Does a stack of two dielectric layers reflect at every angle up to 60°?

An infinite stack of period 1 has thicknesses d = 0.7 and 0.3 and permittivities ε = 2.5 and 5. Let ν be the period over the vacuum wavelength, and λ = (2πν)². Light that has angle θ in vacuum obeys −(p u′)′ = λ w u, with p = 1 and w = ε − sin²θ for TE waves, or p = 1/ε and w = 1 − sin²θ/ε for TM waves. The first gap runs from ν₁ to ν₂. Is any frequency in it for both polarizations and all θ ≤ 60°?

Bounds are rounded outwards (lower ones down, upper ones up). Percentages come from the printed numbers.

As θ grows w falls, so by min–max every edge rises, and only ν₂ at 0° and ν₁ at 60° matter. At 0° the two polarizations have the same bands, so start there with TE. The edges are the two lowest antiperiodic eigenvalues λⱼ = 1/xⱼ, and by Hadamard's theorem the period's transfer matrix has (2 + tr T)/4 = Π(1 − λxⱼ). A layer with r = d/p, m = wd and φ² = λrm multiplies (u, pu′) by [[cos φ, r sin φ/φ], [−λm sin φ/φ, cos φ]]. The running product T is a power series with exact rational coefficients, shown here cut short and rounded:

through layer | r | m | T₁₁ | T₁₂ | T₂₁ | T₂₂
1 | 0.7 | 1.75 | 1 − 0.6125λ + 0.062526λ² | 0.7 − 0.14292λ | −1.75λ + 0.35729λ² | 1 − 0.6125λ + 0.062526λ²
2 | 0.3 | 1.5 | 1 − 1.3625λ + 0.35534λ² | 1 − 0.50667λ | −3.25λ + 1.7823λ² | 1 − 1.8875λ + 0.50190λ²

The full, unrounded product has
(2 + tr T)/4 ≈ 1 − 0.8125 λ + 0.2143099 λ² − 0.02257569 λ³ + 0.001273891 λ⁴ − 4.472668×10⁻⁵ λ⁵ + …

The xⱼ are the Green's operator's eigenvalues, all positive, and Newton's identities give its traces sₙ = Σ xⱼⁿ:
s₁ = Σr Σm/4 = 1×3.25/4 = 0.8125
s₂ ≈ 0.8125 s₁ − 0.2143099 × 2 ≈ 0.2315365
s₃ ≈ 0.8125 s₂ − 0.2143099 s₁ + 0.02257569 × 3 ≈ 0.08172368
s₄ ≈ 0.8125 s₃ − 0.2143099 s₂ + 0.02257569 s₁ − 0.001273891 × 4 ≈ 0.03002711
s₅ ≈ 0.8125 s₄ − 0.2143099 s₃ + 0.02257569 s₂ − 0.001273891 s₁ + 4.472668×10⁻⁵ × 5 ≈ 0.01129853

Since x₁ ≤ s₁, ν₁ ≥ 0.176 (Lyapunov, Krein). The ratio sₙ/sₙ₋₁ bounds x₁ from below, being a weighted mean of the xⱼ. Likewise the roots of (s₃ − xs₂)(s₅ − xs₄) = (s₄ − xs₃)² are Ritz values, and bound x₁ and x₂ from below. From these s₂ to s₅, x² − 0.592431x + 0.0794194 ≈ 0, so x₁ ≥ 0.38745 and x₂ ≥ 0.204. Each leaves less of s₅ for the other: x₁⁵ + x₂⁵ ≤ s₅, with x₂ ≤ x₁, gives x₁ ≤ 0.40537 and x₂ ≤ 0.304. The exact traces confirm all four. Without rounding, in terms of ν = 1/(2π√x), and ending at other traces, against a true gap of about 0.057155 (uncertified, from the roots of 2 + tr T):

last trace | ν₁ | ν₂ | share of the gap proved
1 | ≥ 0.176 | ≥ 0.249 | none
2 | [0.229, 0.299] | ≥ 0.272 | none
3 | [0.241, 0.268] | ≥ 0.274 | 10.5%
4 | [0.246, 0.262] | [0.278, 0.663] | 28.0%
5 | [0.2499, 0.2557] | [0.288, 0.352] | 56.5%
6 | [0.25191, 0.25272] | [0.303, 0.315] | 88.0%
7 | [0.252210, 0.252285] | [0.3084, 0.3101] | 98.2%
8 | [0.2522381, 0.2522449] | [0.30926, 0.30949] | 99.8%
9 | [0.2522406, 0.2522413] | [0.309378, 0.309408] | 99.97%

For TM at 60°:

through layer | r | m | T₁₁ | T₁₂ | T₂₁ | T₂₂
1 | 1.75 | 0.49 | 1 − 0.42875λ + 0.030638λ² | 1.75 − 0.25010λ | −0.49λ + 0.070029λ² | 1 − 0.42875λ + 0.030638λ²
2 | 1.5 | 0.255 | 1 − 1.355λ + 0.27063λ² | 3.25 − 1.3235λ | −0.745λ + 0.28933λ² | 1 − 1.0663λ + 0.21096λ²

The full, unrounded product has
(2 + tr T)/4 ≈ 1 − 0.6053125 λ + 0.12039740 λ² − 0.0095734802 λ³ + 0.00040779897 λ⁴ − 1.0808552×10⁻⁵ λ⁵ + …

s₁ = Σr Σm/4 = 3.25×0.745/4 = 0.6053125
s₂ ≈ 0.6053125 s₁ − 0.12039740 × 2 ≈ 0.12560842
s₃ ≈ 0.6053125 s₂ − 0.12039740 s₁ + 0.0095734802 × 3 ≈ 0.031874736
s₄ ≈ 0.6053125 s₃ − 0.12039740 s₂ + 0.0095734802 s₁ − 0.00040779897 × 4 ≈ 0.0083350003
s₅ ≈ 0.6053125 s₄ − 0.12039740 s₃ + 0.0095734802 s₂ − 0.00040779897 s₁ + 1.0808552×10⁻⁵ × 5 ≈ 0.0022173512

From these s₂ to s₅, x² − 0.4149634x + 0.03894522 ≈ 0, so x₁ ≥ 0.27153 and x₂ ≥ 0.143. Then x₁ ≤ 0.29295 and x₂ ≤ 0.237. The exact traces confirm all four. Without rounding, in terms of ν = 1/(2π√x), and ending at other traces, against a true gap of about 0.048776:

last trace | ν₁ | ν₂ | share of the gap proved
1 | ≥ 0.204 | ≥ 0.289 | none
2 | [0.267, 0.350] | ≥ 0.317 | none
3 | [0.282, 0.316] | ≥ 0.318 | 4.10%
4 | [0.289, 0.311] | [0.321, 0.870] | 20.5%
5 | [0.294, 0.306] | [0.327, 0.421] | 43.1%
6 | [0.2981, 0.3005] | [0.340, 0.357] | 81.0%
7 | [0.29905, 0.29930] | [0.3466, 0.3490] | 97.0%
8 | [0.299149, 0.299173] | [0.34776, 0.34807] | 99.6%
9 | [0.2991583, 0.2991605] | [0.347913, 0.347952] | 99.95%

So ν₁ at 60° lies in [0.2991583, 0.2991605] for TM, and nine traces likewise put it in [0.28006, 0.28007] for TE, against [0.309378, 0.309408] for ν₂ at 0°. Hence 0.2991605 < ν < 0.309378 is in the gap throughout, which is 18% of the gap proved at 0°.